The vertical singlet–triplet gap of HCBr, by partitioning

HCBr lies in the yz plane, with z pointing from C to Br and H on the +y side. It has C–H = 1.12 Å, C–Br = 1.87 Å and ∠HCBr = 101°. Ĥ is the Coulomb Hamiltonian of 12 electrons (30 more are frozen) in 9 orbitals: 12a′² 13a′² 14a′² 15a′² 5a″² 16a′² of Hartree–Fock (RHF) in cc-pVDZ, and the 3 virtual combinations closest to the STO-3G space. Its rounded integrals define a finite-basis problem, not the continuum one. Energies are in mEh, with totals counted from E(RHF) = −2610.707 Eh. The Fock levels are 12a′ −1087 (72% on Br), 13a′ −833 (46% on C), 14a′ −566 (43% on C), 15a′ −473 (64% on Br), 5a″ −457 (91% on Br), 16a′ −376 (49% on Br), 6a″ 127 (91% on C), 17a′ 304 (59% on C) and 18a′ 561 (53% on H). Percentages are uncertified weights of orbitals on atoms and, below, of vectors in excitations i → a of the RHF determinant (only the largest are listed). The active orbitals are then relaxed to minimize the mean energy of the two states below (CASSCF), and keep their names.

Bound G = E(triplet) − E(singlet) between the lowest states of each spin in these orbitals (labels in Cs), from growing sets of perturbatively selected configurations. Bounds are rounded outwards. Widths are taken from the printed bounds; other table entries, intermediate steps and diagnostics use unrounded values.

As an exception, the bounds on G come from the printed bounds on the two energies. The Ritz bound U is rounded up.

Each set starts from the heaviest configuration in its spin's lowest state, as found by an untimed diagonalization. The kept configurations give a Ritz bound U, with residual r. Replacing Ĥ's block among the others by anything smaller gives a lower bound, as a small Schur complement. Two choices are a flat floor q, and a scaled diagonal U + κ(D − U), with D each configuration's mean energy. The best q and κ are found from that whole block, and proved by Cholesky factorizations. For small r, the scaled bound is usually about U − e₂/κ, where e₂ = Σr²/(D − U) is the second-order correction.

The singlet (1316 ¹A′ states) starts from RHF's occupations. Its largest second-order terms are 6.68 (14a′ 5a″ → 6a″ 17a′), 5.92 (15a′ 5a″ → 6a″ 17a′) and 3.72 (14a′² → 17a′²). With a residual norm of 301.39 and q = 126, the flat bound is 64.17 − √(61.83² + 301.39²) ≈ −243.5.
kept | ms | U | ‖r‖ | q | flat bound | e₂ | κ | scaled bound | state that limits κ
1 | 860 | 2.4 | 301 | 126 | −243.5 | 73.5 | 0.26 | −173.1 | 63% 16a′² → 6a″²
6 | 1000 | −10.0 | 278 | 178 | −243.1 | 56.6 | 0.35 | −163.5 | 39% 15a′ 16a′ → 6a″²
25 | 1000 | −45.1 | 195 | 263 | −175.0 | 23.1 | 0.49 | −92.8 | 15% 5a″² 16a′ → 6a″² 17a′
87 | 1100 | −64.2 | 101 | 498 | −88.1 | 4.45 | 0.53 | −74.1 | 6.2% 14a′ 5a″² 16a′ → 6a″² 18a′²
242 | 1100 | −67.6 | 63.7 | 633 | −74.5 | 1.43 | 0.54 | −70.6 | 10% 14a′ 5a″² 16a′ → 6a″² 18a′²
593 | 1900 | −69.08 | 27.8 | 828 | −70.12 | 0.232 | 0.58 | −69.52 | 8.3% 14a′ 15a′ 5a″² 16a′ → 6a″² 17a′ 18a′²
With 242 kept, the scaled bound is 1.3 under the uncertified −69.348, and the flat one 5.2. Plain U − e₂ is no bound: with 6 kept it gives −66.6, above that −69.348.

The triplet (1722 ³A″ states) starts from 16a′ → 6a″. Its largest second-order terms are 65.5 (15a′ → 6a″), 25.1 (14a′ → 6a″) and 18.9 (15a′ 16a′ → 6a″ 17a′). With a residual norm of 354.96 and q = 85, the flat bound is 76.01 − √(8.99² + 354.96²) ≈ −279.1.
kept | ms | U | ‖r‖ | q | flat bound | e₂ | κ | scaled bound | state that limits κ
1 | 2800 | 67.1 | 355 | 85 | −279.1 | 212 | 0.08 | −248.2 | 82% 15a′ → 6a″
6 | 2700 | 2.0 | 268 | 228 | −192.0 | 52.3 | 0.32 | −140.7 | 50% 5a″ 16a′ → 6a″²
29 | 3500 | −15.3 | 240 | 297 | −158.8 | 33.7 | 0.47 | −84.2 | 15% 13a′ 5a″ → 6a″²
105 | 2900 | −37.9 | 167 | 298 | −135.7 | 13.7 | 0.48 | −69.3 | 15% 14a′ 5a″ 16a′ → 6a″² 18a′
306 | 3200 | −51.0 | 79.7 | 306 | −102.5 | 2.41 | 0.55 | −55.9 | 12% 13a′ 15a′ 5a″ 16a′ → 6a″² 17a′ 18a′
775 | 5000 | −53.42 | 28.9 | 321 | −210.03 | 0.245 | 0.61 | −53.86 | 8.6% 5a″ → 17a′
With 306 kept, the scaled bound is 2.2 under the uncertified −53.701, and the flat one 49. Plain U − e₂ is no bound: with 6 kept it gives −50.3, above that −53.701. Ignoring the signs outside the kept 306, as Gershgorin's discs do, would cut κ from 0.55 to −0.83.

Factorizations show that no other symmetry of either spin in this space falls below its bound. Row by row, with the better lower bound, G lies in [−250.6, 240.2], [−130.7, 165.5], [−39.1, 77.5], [−5.1, 36.2], [11.7, 19.6] and [15.22, 16.10]. The last is [0.414, 0.439] eV, with a width of 5.6% of the uncertified |G| = 15.65 mEh. In this space the singlet is lower, as row 5 is the first to show.

Varying ∠HCBr, with new orbitals and about 45% kept:
∠HCBr | singlet | energy | triplet | energy | G
90° | ¹A′, 92% RHF's occupations | [−65.19, −64.65] | ³A″, 71% 16a′ → 6a″ | [−37.92, −37.44] | [26.73, 27.75]
101° | ¹A′, 92% RHF's occupations | [−69.52, −69.08] | ³A″, 76% 16a′ → 6a″ | [−53.86, −53.42] | [15.22, 16.10]
110° | ¹A′, 92% RHF's occupations | [−66.99, −66.62] | ³A″, 80% 16a′ → 6a″ | [−61.82, −61.46] | [4.80, 5.53]
130° | ¹A′, 90% RHF's occupations | [−46.41, −46.09] | ³A″, 86% 16a′ → 6a″ | [−66.29, −65.95] | [−20.20, −19.54]
150° | ¹A′, 85% RHF's occupations | [−12.98, −12.71] | ³A″, 88% 16a′ → 6a″ | [−57.52, −57.26] | [−44.81, −44.28]
170° | ¹A′, 62% RHF's occupations | [16.80, 16.93] | ³A″, 89% 16a′ → 6a″ | [−45.811, −45.715] | [−62.741, −62.515]

So G falls at each step from 90° to 170°, and it has opposite signs at 110° and 130°.